The spectral gap from a supersymmetric partner

(a) On the line let W = −(1/4)e^(−x) + 2 + 2e^x and H₋ = −d²/dx² + W² − W′. Its gap Δ is the slowest relaxation rate of the diffusion dX = −2W(X)dt + √2·dB. Bound Δ.
(b) As in (a), with W = −(1/2)e^(−x) + 2 + 2e^x.
(c) As in (a), with W = −2e^(−x) + 2 + 2e^x.

Bounds are rounded outwards (lower ones down, upper ones up). Percentages come from the rounded numbers as printed.

(a) With Q = d/dx + W, H₋ = Q†Q annihilates the normalizable exp(−∫W). QQ† has the same spectrum without that zero, so Δ is the lowest level of H = QQ† = −d²/dx² + V, with V = W² + W′. Put y = e^(−x) > 0, so that y′ = −y and V = y²/16 − 3y/4 + 3 + 10/y + 4/y².

As H = H₋ + 2W′ and
  y(2W′ − 14/5) = y²/2 − 14y/5 + 4 = (1/2)(y − 14/5)² + 2/25 ≥ 0
the Bakry–Émery bound is Δ ≥ 14/5 = 2.8.

For real w(x), integrating ‖ψ′ + wψ‖² by parts gives H = A†A + U, with A = d/dx + w and U = V + w′ − w². As A†A ≥ 0, Δ ≥ inf U, and a number lies under U if the difference can be written with no negative term.

With w = by + a, U = (1/16 − b²)y² − (2ab + b + 3/4)y + 3 − a² + 10/y + 4/y², and inf U is largest near a = 1.57 and b = −0.250. For w = 3/2 − y/4,
  w′ = y/4 and w² = y²/16 − 3y/4 + 9/4
  U = y/4 + 3/4 + 10/y + 4/y²
  y²(U − 4) = y³/4 − 13y²/4 + 10y + 4 = (y − 20/3)²(y/4 + 1/12) + 8/27 ≥ 0
so Δ ≥ 4.

With w = ky + b + a/y, U = (1/16 − k²)y² − (2bk + k + 3/4)y − 2ak − b² + 3 + (−2ab + a + 10)/y + (4 − a²)/y², and inf U is largest near a = 2.00, b = 1.32 and k = −0.250. For w = −y/4 + 5/4 + 2/y,
  w′ = y/4 + 2/y and w² = y²/16 − 5y/8 + 9/16 + 5/y + 4/y²
  U = y/8 + 39/16 + 7/y
  y(U − 43/10) = y²/8 − 149y/80 + 7 = (1/8)(y − 149/20)² + 199/3200 ≥ 0
so Δ ≥ 43/10 = 4.3.

No orthogonality is needed for an upper bound on the partner. Take ψ = φ = y^(7/3) e^(−y/3), so that ψ′/φ = y/3 − 7/3. Averaging over the normalized φ², ⟨yⁿ⁺¹⟩/⟨yⁿ⟩ = (3n + 14)/2, so ⟨1/y²⟩ = 1/22, ⟨1/y⟩ = 2/11, ⟨y⟩ = 7 and ⟨y²⟩ = 119/2. Then
  kinetic = ⟨y²/9 − 14y/9 + 49/9⟩ = 119/18 − 98/9 + 49/9 = 7/6
  potential = ⟨y²/16 − 3y/4 + 3 + 10/y + 4/y²⟩ = 119/32 − 21/4 + 3 + 20/11 + 2/11 = 111/32
and Δ ≤ 7/6 + 111/32 = 445/96 < 4.636.

So 4.300 ≤ Δ ≤ 4.636, a gap of 7.3% of Δ itself. Numerically (uncertified) Δ ≈ 4.5913. On the same scale the lower bounds 2.800, 4.000 and 4.300 miss it by 39%, 13% and 6.3%, and the upper by 0.97%.

(b) Put y = e^(−x) > 0, so that y′ = −y and V = y²/4 − 3y/2 + 2 + 10/y + 4/y².

As H = H₋ + 2W′ and
  y(2W′ − 4) = y² − 4y + 4 = (y − 2)² ≥ 0
the Bakry–Émery bound is Δ ≥ 4.

With w = by + a, U = (1/4 − b²)y² − (2ab + b + 3/2)y + 2 − a² + 10/y + 4/y², and inf U is largest near a = 1.87 and b = −0.500. For w = 2 − y/2,
  w′ = y/2 and w² = y²/4 − 2y + 4
  U = y − 2 + 10/y + 4/y²
  y²(U − 131/28) = y³ − 187y²/28 + 10y + 4 = (y − 7/2)²(y + 9/28) + 1/16 ≥ 0
so Δ ≥ 131/28 > 4.67.

With w = ky + b + a/y, U = (1/4 − k²)y² − (2bk + k + 3/2)y − 2ak − b² + 2 + (−2ab + a + 10)/y + (4 − a²)/y², and inf U is largest near a = 2.00, b = 1.42 and k = −0.500. For w = −y/2 + 3/2 + 2/y,
  w′ = y/2 + 2/y and w² = y²/4 − 3y/2 + 1/4 + 6/y + 4/y²
  U = y/2 + 7/4 + 6/y
  y(U − 26/5) = y²/2 − 69y/20 + 6 = (1/2)(y − 69/20)² + 39/800 ≥ 0
so Δ ≥ 26/5 = 5.2.

Take ψ = φ = y³ e^(−3y/4), so that ψ′/φ = 3y/4 − 3. Averaging over the normalized φ², ⟨yⁿ⁺¹⟩/⟨yⁿ⟩ = 2(n + 6)/3, so ⟨1/y²⟩ = 9/80, ⟨1/y⟩ = 3/10, ⟨y⟩ = 4 and ⟨y²⟩ = 56/3. Then
  kinetic = ⟨9y²/16 − 9y/2 + 9⟩ = 21/2 − 18 + 9 = 3/2
  potential = ⟨y²/4 − 3y/2 + 2 + 10/y + 4/y²⟩ = 14/3 − 6 + 2 + 3 + 9/20 = 247/60
and Δ ≤ 3/2 + 247/60 = 337/60 < 5.62.

So 5.20 ≤ Δ ≤ 5.62, a gap of 7.6% of Δ itself. Numerically (uncertified) Δ ≈ 5.558. On the same scale the lower bounds 4.00, 4.67 and 5.20 miss it by 28%, 16% and 6.4%, and the upper by 1.1%.

(c) Put y = e^(−x) > 0, so that y′ = −y and V = 4y² − 6y − 4 + 10/y + 4/y².

As H = H₋ + 2W′ and
  y(2W′ − 8) = 4y² − 8y + 4 = 4(y − 1)² ≥ 0
the Bakry–Émery bound is Δ ≥ 8.

With w = ky + b + a/y, U = (4 − k²)y² − (2bk + k + 6)y − 2ak − b² − 4 + (−2ab + a + 10)/y + (4 − a²)/y², and inf U is largest near a = 2.00, b = 1.62 and k = −2.00. For w = −2y + 5/3 + 2/y,
  w′ = 2y + 2/y and w² = 4y² − 20y/3 − 47/9 + 20/(3y) + 4/y²
  U = 8y/3 + 11/9 + 16/(3y)
  y(U − 35/4) = 8y²/3 − 271y/36 + 16/3 = (8/3)(y − 271/192)² + 287/13824 ≥ 0
so Δ ≥ 35/4 = 8.75.

Take ψ = φ = y⁵ e^(−10y/3), so that ψ′/φ = 10y/3 − 5. Averaging over the normalized φ², ⟨yⁿ⁺¹⟩/⟨yⁿ⟩ = 3(n + 10)/20, so ⟨1/y²⟩ = 50/81, ⟨1/y⟩ = 20/27, ⟨y⟩ = 3/2 and ⟨y²⟩ = 99/40. Then
  kinetic = ⟨100y²/9 − 100y/3 + 25⟩ = 55/2 − 50 + 25 = 5/2
  potential = ⟨4y² − 6y − 4 + 10/y + 4/y²⟩ = 99/10 − 9 − 4 + 200/27 + 200/81 = 5489/810
and Δ ≤ 5/2 + 5489/810 = 3757/405 < 9.28.

So 8.75 ≤ Δ ≤ 9.28, a gap of 5.8% of Δ itself. Numerically (uncertified) Δ ≈ 9.182. On the same scale the lower bounds 8.00 and 8.75 miss it by 13% and 4.7%, and the upper by 1.1%.